Building a superpotential for a potential that changes its power, one function at a time

In the continuum in three dimensions, H = −∇² + V(r) (ħ = 1, mass ½), with V(r) = 4r⁴/(1 + r²). Bound the lowest level E with ℓ = 0 and with ℓ = 1 by factorizing H. Errors are relative to the kinetic energy.

Bounds are rounded outwards (lower ones down, upper ones up). Errors come from the printed numbers, unless stated otherwise; those marked "under" are worst cases, rounded up.

For ℓ = 0 and any φ(r), let A = d/dr − 1/r + φ. On reduced radial functions H = A†A + L, where L = V + φ′ + 2φ/r − φ², so E ≥ inf L (Barta), as A†A ≥ 0. If the solution of Au = 0 has a finite norm and energy, it gives the upper bound ⟨L⟩. Maximizing inf L is a convex problem. Of 33 candidate terms, each step adds the one that does best and can be rounded and proved in interval arithmetic, with near ties going to the shorter formula. A few of the others, picked by rank, are compared with it, using unrounded and uncertified optima. The tables give each step's bounds, L at a few radii, and the time to round and prove the lower bound. Errors are measured from the middle of the node count's interval.

1. Alone, r leaves an error of 9.7%. Using r/√(4 + r²) instead would make it 2.2 times as large, and using r/(4 + r²) instead would make it 3.3 times as large. With φ = 1.7r, L = 5.1 − 2.89r² + 4r⁴/(1 + r²) ≥ 4.2, tightest at r ≈ 0.95. Here u = r exp(−0.85r²).
2. Adding r e^(−r²) removes 94% of the error. That gain would be 99% as large with r/(1 + r²), under 1% with e^(−r) and under 1% with a constant. With φ = 1.843r − 0.339r e^(−r²), L = 5.529 − 3.396649r² + 4r⁴/(1 + r²) − 1.017e^(−r²) + 1.927554r²e^(−r²) − 0.114921r²e^(−2r²) ≥ 4.441, tightest at r ≈ 0.61 and 1.3. Here u = r exp(−0.9215r² − 0.1695e^(−r²)).
3. Adding r/(1 + r²) removes 54% of the error. That gain would be 68% as large with r e^(−0.5r), under 1% with e^(−r) and under 1% with a constant. With φ = 1.92r − 0.12r e^(−r²) − 0.3166r/(1 + r²), L = 5.76 − 3.6864r² − 0.9498/(1 + r²) + 1.215744r²/(1 + r²) + 4r⁴/(1 + r²) + 0.53296444r²/(1 + r²)² − 0.36e^(−r²) + 0.7008r²e^(−r²) − 0.075984r²e^(−r²)/(1 + r²) − 0.0144r²e^(−2r²) ≥ 4.4488, tightest at r ≈ 0.42 and 1.1.
4. Adding r e^(−0.25r²) removes 95% of the error. That gain would be 93% as large with r/(4 + r²). With φ = 1.984r − 0.055r e^(−r²) − 0.3716r/(1 + r²) − 0.07237r e^(−0.25r²), φ′ = 1.984 + 0.055(2r² − 1)e^(−r²) + 0.3716(1 + r)(r − 1)/(1 + r²)² + 0.036185(r² − 2)e^(−0.25r²) and L ≥ 4.45499, tightest at r ≈ 0.77 and 1.5.
5. Adding r/√(0.25 + r²) removes 79% of the error. That gain would be 97% as large with r/(0.25 + r²). With φ = 1.98477r − 0.044r e^(−r²) − 0.4009r/(1 + r²) − 0.06685r e^(−0.25r²) + 0.006176r/√(0.25 + r²), φ′ = 1.98477 + 0.044(2r² − 1)e^(−r²) + 0.4009(1 + r)(r − 1)/(1 + r²)² + 0.033425(r² − 2)e^(−0.25r²) + 0.012352/(1 + 4r²)^(3/2) and L ≥ 4.455273, tightest at r ≈ 2.7.

A validated node count gives 4.45534917 < E < 4.45534918, with a kinetic energy near 2.62.
step | lower | error | upper | error | L(0.1) | L(0.49) | L(0.83) | L(1.2) | L(2) | time
1 | 4.2 | 9.7% | 4.4628 | 0.28% | 5.07 | 4.59 | 4.23 | 4.34 | 6.34 | 5 ms
2 | 4.441 | 0.55% | 4.45550 | 0.0058% | 4.507 | 4.446 | 4.449 | 4.445 | 4.865 | 30 ms
3 | 4.4488 | 0.25% | 4.455428 | 0.0030% | 4.4500 | 4.4490 | 4.4503 | 4.4501 | 4.726 | 50 ms
4 | 4.45499 | 0.014% | 4.455349185 | under 6×10⁻⁷% | 4.45526 | 4.45570 | 4.45504 | 4.45542 | 4.45793 | 0.1 s
5 | 4.455273 | 0.0029% | 4.455349182 | under 5×10⁻⁷% | 4.455921 | 4.455332 | 4.455285 | 4.455325 | 4.45715 | 0.2 s

Refitting without one term multiplies the final unrounded error by 2600 (r), 19 (r e^(−r²)), 70 (r/(1 + r²)), 50 (r e^(−0.25r²)) and 5.2 (r/√(0.25 + r²)). At step 5 the dual optimum (uncertified), the lowest-energy distribution that these terms can't rule out, puts probabilities 0.2118, 0.5222, 0.2629 and 0.0031 at r ≈ 0.3721, 0.8019, 1.345 and 2.640. Its ⟨r⟩ ≈ 0.859 and ⟨V⟩ ≈ 1.84 compare with the true 0.858 and 1.84.

For ℓ = 1, L = V + φ′ + 4φ/r − φ².

1. Alone, r leaves an error of 4.7%. Using r/√(25 + r²) instead would make it 1.5 times as large, and using r/(25 + r²) instead would make it 1.9 times as large. With φ = 1.8r, L = 9 − 3.24r² + 4r⁴/(1 + r²) ≥ 7.72, tightest at r ≈ 1.1. Here u = r² exp(−0.9r²).
2. Adding r/√(0.25 + r²) removes 65% of the error. That gain would be 83% as large with r e^(−0.5r). With φ = 1.97r − 0.199r/√(0.25 + r²), L = 9.85 − 3.8809r² − 0.995/√(0.25 + r²) + 0.78406r²/√(0.25 + r²) − 0.039601r²/(0.25 + r²) + 4r⁴/(1 + r²) + 0.199r²/(0.25 + r²)^(3/2) ≥ 7.86, tightest at r ≈ 0 and 1.2. Here u = r² exp(0.199√(0.25 + r²) − 0.985r²).
3. Adding √(0.5 + r) removes 83% of the error. That gain would be 80% as large with √r. With φ = 1.94r − 0.705r/√(0.25 + r²) + 0.3853√(0.5 + r), φ′ = 1.94 − 1.41/(1 + 4r²)^(3/2) + 0.19265/√(0.5 + r) and L ≥ 7.921, tightest at r ≈ 0.67 and 1.2.

A validated node count gives 7.933798 < E < 7.933799, with a kinetic energy near 4.57.
step | lower | error | upper | error | L(0.3) | L(0.75) | L(1.1) | L(1.5) | L(2) | time
1 | 7.72 | 4.7% | 7.9391 | 0.12% | 8.74 | 7.99 | 7.73 | 7.94 | 8.84 | 7 ms
2 | 7.86 | 1.6% | 7.93425 | 0.0099% | 8.025 | 7.988 | 7.869 | 7.913 | 8.219 | 50 ms
3 | 7.921 | 0.28% | 7.93392 | 0.0027% | 8.497 | 7.923 | 7.922 | 7.930 | 7.972 | 0.1 s

At step 3 the dual optimum (uncertified), the lowest-energy distribution that these terms can't rule out, puts probabilities 0.1911, 0.8064 and 0.0025 at r ≈ 0.6640, 1.183 and 7.895. Its ⟨r⟩ ≈ 1.10 and ⟨V⟩ ≈ 3.35 compare with the true 1.12 and 3.36.

These factorizations alone put the excitation energy between 3.465 and 3.479.